The second electron miniband of a GaAs/AlGaAs superlattice with six layers in 21 nm

At zero in-plane momentum, an electron's envelope u(z) has H = −(d/dz) p (d/dz) + V, with p = (38.1/m) meV nm² for a relative mass m. These model layers repeat without end:

layer | material | d (nm) | V (meV) | m
1 | Al0.3Ga0.7As | 3 | 250 | 0.092
2 | GaAs | 4 | 0 | 0.067
3 | Al0.3Ga0.7As | 2 | 250 | 0.092
4 | GaAs | 4 | 0 | 0.067
5 | Al0.3Ga0.7As | 3 | 250 | 0.092
6 | GaAs | 5 | 0 | 0.067

Enclose miniband 2 for all Bloch vectors, in meV.

All bounds are rounded outwards (lower ones down, upper ones up). Widths, gaps and percentages come from the printed bounds.

A free (Neumann) cut lets u jump, so it can only lower the levels. A hard (Dirichlet) one forces u = 0, and can only raise them. Neither leaves any dependence on the Bloch vector. Cutting all six interfaces leaves boxes with levels V + p(jπ/d)², from j = 0 if free and j = 1 if hard. Here p ≈ 414.1, 568.7, 414.1, 568.7, 414.1, 568.7 and pπ²/d² ≈ 454.1, 350.8, 1022, 350.8, 454.1, 224.5. Rounded outwards, the free levels start 0, 0, 0 and the hard ones 225, 351, 351.

Cutting through the middles of layers 1, 3 and 5 leaves three wells.

between layers | lowest free levels ≥ | lowest hard levels ≤
1 and 3 | 73.2, 292.2 | 130.5, 532.9
3 and 5 | 73.2, 292.2 | 130.5, 532.9
5 and 1 | 63.9, 238.1 | 90.6, 367.6

Sorted, these put miniband 2 in [73.2, 130.5] and miniband 3 above 73.2, which doesn't separate them.

Each level is certified by a count. A layer's solution with end values u and w gives ⟨H − E⟩ = a(u² + w²) − 2buw, where q = √(|E − V|/p), a = pq cot qd and b = pq/sin qd (hyperbolic if E < V). Adding these forms gives an exact Schur complement, a cyclic matrix in which neighbouring interfaces couple by −b (the last by +b if u is antiperiodic). So the levels below E number Σ ⌊qd/π⌋, over layers with E > V, plus that matrix's negative pivots (Wittrick–Williams).

By Floquet theory the bottom of miniband 2 is the second antiperiodic level. At E = 80, with p and q unrounded in the later columns:

layer | E − V | q | qd | a | b
1 | −170 | 0.6407 | 1.922 | 276.94 | 79.33
2 | 80 | 0.3751 | 1.500 | 15.06 | 213.82
3 | −170 | 0.6407 | 1.281 | 309.66 | 159.65
4 | 80 | 0.3751 | 1.500 | 15.06 | 213.82
5 | −170 | 0.6407 | 1.922 | 276.94 | 79.33
6 | 80 | 0.3751 | 1.875 | −67.05 | 223.58

From the interface before layer 1, the diagonal is 209.89, 292.00, 324.72, 324.72, 292.00, 209.89 and the corner entry 223.58. These rounded entries have pivots 210, 262, 150, 155, −2.8, 44.0, of the same signs as the exact ones, so the count is 0 + 1 = 1 and the bottom is above 80.

The top of miniband 2 is the second periodic level. At E = 89.1:

layer | E − V | q | qd | a | b
1 | −160.9 | 0.6233 | 1.870 | 270.70 | 81.51
2 | 89.1 | 0.3958 | 1.583 | −2.82 | 225.11
3 | −160.9 | 0.6233 | 1.247 | 304.64 | 161.78
4 | 89.1 | 0.3958 | 1.583 | −2.82 | 225.11
5 | −160.9 | 0.6233 | 1.870 | 270.70 | 81.51
6 | 89.1 | 0.3958 | 1.979 | −97.40 | 245.26

From the interface before layer 1, the diagonal is 173.30, 267.88, 301.82, 301.82, 267.88, 173.30 and the corner entry −245.26. These rounded entries have pivots 173, 230, 81.1, −21.1, 2673, −2.5, of the same signs as the exact ones, so the count is 0 + 2 = 2 and the top is below 89.1.

Bisecting on the same count gives the levels for each choice of cut:

cut at | bottom ≥ | top ≤ | excess over the last row's width | time
every interface | 0 | 351 | 3804% | –
every barrier | 73.2 | 130.5 | 537% | 0.3 s
middle of layer 1 only | 77.8 | 89.1 | 26% | 90 ms on average
middle of layer 2 only | 77.2 | 99.0 | 142% | –
middle of layer 3 only | 80.0 | 115.0 | 289% | –
middle of layer 4 only | 77.2 | 99.0 | 142% | –
middle of layer 5 only | 77.8 | 89.1 | 26% | –
middle of layer 6 only | 73.0 | 115.0 | 367% | –
no cut | 80.04 | 89.03 | – | 85 ms

The free cut in layer 1 loses about 2.2 at the bottom. Adding γu² just after it and subtracting γu² just before it changes nothing in the uncut crystal, but makes the bound 79.65 at γ = 120, 80.04 at γ = 250 and 79.49 at γ = 490 meV nm. These γ are chosen from the uncut crystal's edge state, as about half, once and twice its p(du/dz)/u ≈ 246 there.

With no cut, the bottom is also at most 80.05 and the top at least 89.02, so the width lies in [8.97, 8.99]. Miniband 1 ends in [73.05, 73.06], so the gap below lies in [6.98, 7.00]. Miniband 3 starts in [114.92, 114.93], so the gap above lies in [25.89, 25.91].